Handy–Bessis bounds for the potential 0.5r² inside a hard wall at r = 4 (two dimensions, ℓ = 0)

A particle in two dimensions has H = ½p² + V(r) inside a hard wall at r = 4, with V = 0.5r² and ħ = m = 1. Its angular momentum is ℓ = 0. Bound the lowest level of this sector, E₀.

Bounds, including derived ones, are rounded outwards (lower ones down, upper ones up). Widths and widening factors come from the printed numbers.

The reduced radial function u obeys −0.5u″ + Uu = Eu, with U = −0.125r⁻² + 0.5r², and vanishes at the origin like √r. The lowest state has no node, so μₜ = ∫rᵗ Gu dr, with G = √r, are the moments of a positive measure. For a test function Gh, (H − E)Gh = GR with
  R = −0.5h″ − 0.5r⁻¹h′ + (0.5r² − E)h.
At E = E₀, ∫GRu dr = −σh(4), where σ = 0.5√r |u′| at r = 4. Taking h = rᵗ gives
  0.5μₜ₊₂ − Eμₜ − 0.5t²μₜ₋₂ + σ·4ᵗ = 0
With μ₀ = 1, in terms of E, μ₁, μ₋₁ and μ₂,
  σ = E − 0.5μ₂
  μ₃ = −8E + 2Eμ₁ + μ₋₁ + 4μ₂
  μ₄ = 4 − 32E + 16μ₂ + 2Eμ₂
  μ₅ = −128E − 16E² + 9μ₁ + 4E²μ₁ + 2Eμ₋₁ + 64μ₂ + 8Eμ₂

Their Hankel matrix must be positive, also when weighted by 4r⁻¹ − 1. For instance,
  μ₁μ₃ − μ₂² = −8Eμ₁ + 2Eμ₁² + 4μ₁μ₂ + μ₁μ₋₁ − μ₂² ≥ 0
  μ₂μ₄ − μ₃² = −64E² + 32E²μ₁ + 4μ₂ + 32Eμ₂ + 16Eμ₋₁ − 4E²μ₁² − 16Eμ₁μ₂ − 4Eμ₁μ₋₁ + 2Eμ₂² − 8μ₂μ₋₁ − μ₋₁² ≥ 0
Where that fails, some h has R > 0 and is not negative at a wall, which the integral above forbids at E₀. At E = 0.5,
  h = r² − 10r + 25
  h′ = 2r − 10
  h″ = 2
  R = 0.5r⁴ − 5r³ + 12r² + 5r − 14.5 + 5r⁻¹
R is positive for 0 < r < 4, with minimum 0.14 at r ≈ 0.590. As h > 0 too, the local energy E + R/h exceeds E, and E₀ > 0.5 (Barta).
At E = 0.96,
  h = r⁶ − 9r⁵ + 23r⁴ + 10r³ − 93r² − 2r + 179
  h′ = 6r⁵ − 45r⁴ + 92r³ + 30r² − 186r − 2
  h″ = 30r⁴ − 180r³ + 276r² + 60r − 186
  R = 0.5r⁸ − 4.5r⁷ + 10.54r⁶ + 13.64r⁵ − 86.58r⁴ + 101.9r³ − 5.22r² − 43.08r + 14.16 + r⁻¹
R is positive for 0 < r < 4, with minimum 0.19 at r ≈ 0.663. Also h > 0, so E₀ > 0.96.
At E = 1.1,
  h = r⁴ − 7.3r³ + 16r² − 3r − 17.36
  h′ = 4r³ − 21.9r² + 32r − 3
  h″ = 12r² − 43.8r + 32
  R = 0.5r⁶ − 3.65r⁵ + 6.9r⁴ + 6.53r³ − 34.28r² + 36.15r − 12.904 + 1.5r⁻¹
R is positive for 0 < r < 4, with minimum 0.067 at r ≈ 0.282. Here h(4) = 15.44, and h changes sign at r ≈ 2.45. Kept only where h < 0, so that hR < 0, the test function is a trial state of energy below E, so E₀ < 1.1.
At E = 1.04,
  h = −r⁶ + 9r⁵ − 20r⁴ − 29r³ + 134r² − 20r − 191
  h′ = −6r⁵ + 45r⁴ − 80r³ − 87r² + 268r − 20
  h″ = −30r⁴ + 180r³ − 240r² − 174r + 268
  R = −0.5r⁸ + 4.5r⁷ − 8.96r⁶ − 23.86r⁵ + 105.8r⁴ − 92.34r³ − 74.86r² + 151.3r − 69.36 + 10r⁻¹
R is positive for 0 < r < 4, with minimum 0.12 at r ≈ 1.33. Here h(4) = 17, and h changes sign at r ≈ 2.62, so E₀ < 1.04.
The table has the best bounds found as more moments are used, each with an exactly checked h. Diagonalization guides the search for E. The interval's width is relative to the first excitation energy in this sector, E₁ − E₀ ≈ 2.00.

moments up to | matrix size | E₀ | width | seconds
r² | 2 | ≥ −0.1 | — | 0.04
r⁴ | 3 | ≥ 0.66 | — | 0.05
r⁶ | 4 | [0.91, 1.09] | 0.090 | 0.07
r⁸ | 5 | [0.974, 1.031] | 0.029 | 0.09
r¹⁰ | 6 | [0.994, 1.007] | 0.0065 | 0.1
r¹² | 7 | [0.9994, 1.00043] | 5.2×10⁻⁴ | 0.1
r¹⁴ | 8 | [0.999983, 1.000023] | 2.0×10⁻⁵ | 0.2
r¹⁶ | 9 | [1.0000013, 1.0000063] | 2.5×10⁻⁶ | 0.2
r²⁰ | 11 | [1.00000333, 1.00000339] | 3.0×10⁻⁸ | 0.3

With moments up to r⁶: without the matrix weighted by 4r⁻¹ − 1, only E₀ ≥ 0.57 is found. Leaving out the sign of σ widens the interval to [0.91, 1.6], by a factor of 3.8.

Let E* be the lowest level for ℓ = 1. With test functions r^(3/2) h, and now μₜ = ∫rᵗ r^(3/2) u dr and σ = 0.5r^(3/2) |u′| at r = 4,
  R = −0.5h″ − 1.5r⁻¹h′ + (0.5r² − E)h
  0.5μₜ₊₂ − Eμₜ − 0.5t(t + 2)μₜ₋₂ + σ·4ᵗ = 0
  σ = E − 0.5μ₂
  μ₃ = −8E + 2Eμ₁ + 3μ₋₁ + 4μ₂
  μ₄ = 8 − 32E + 16μ₂ + 2Eμ₂
At E = 1.9,
  h = r⁶ − 100r⁴ + 600r³ − 1140r² − 40r + 1600
  h′ = 6r⁵ − 400r³ + 1800r² − 2280r − 40
  h″ = 30r⁴ − 1200r² + 3600r − 2280
  R = 0.5r⁸ − 51.9r⁶ + 300r⁵ − 404r⁴ − 1160r³ + 4166r² − 4424r + 1520 + 60r⁻¹
R is positive for 0 < r < 4, with minimum 3.6 at r ≈ 2.45. Also h > 0, so E* > 1.9.
At E = 2.06,
  h = −r⁶ − 300r⁵ + 3800r⁴ − 17400r³ + 33100r² − 15200r − 16600
  h′ = −6r⁵ − 1500r⁴ + 15200r³ − 52200r² + 66200r − 15200
  h″ = −30r⁴ − 6000r³ + 45600r² − 104400r + 66200
  R = −0.5r⁸ − 150r⁷ + 1902.06r⁶ − 8082r⁵ + 8746r⁴ + 33494r³ − 122086r² + 161812r − 98204 + 22800r⁻¹
R is positive for 0 < r < 4, with minimum 28 at r ≈ 1.65. Here h(4) = 104, and h changes sign at r ≈ 2.93, so E* < 2.06.
Moments up to r²⁰ put E* in [2.00004976, 2.00004981], and E* − E₀ in [1.00004637, 1.00004648].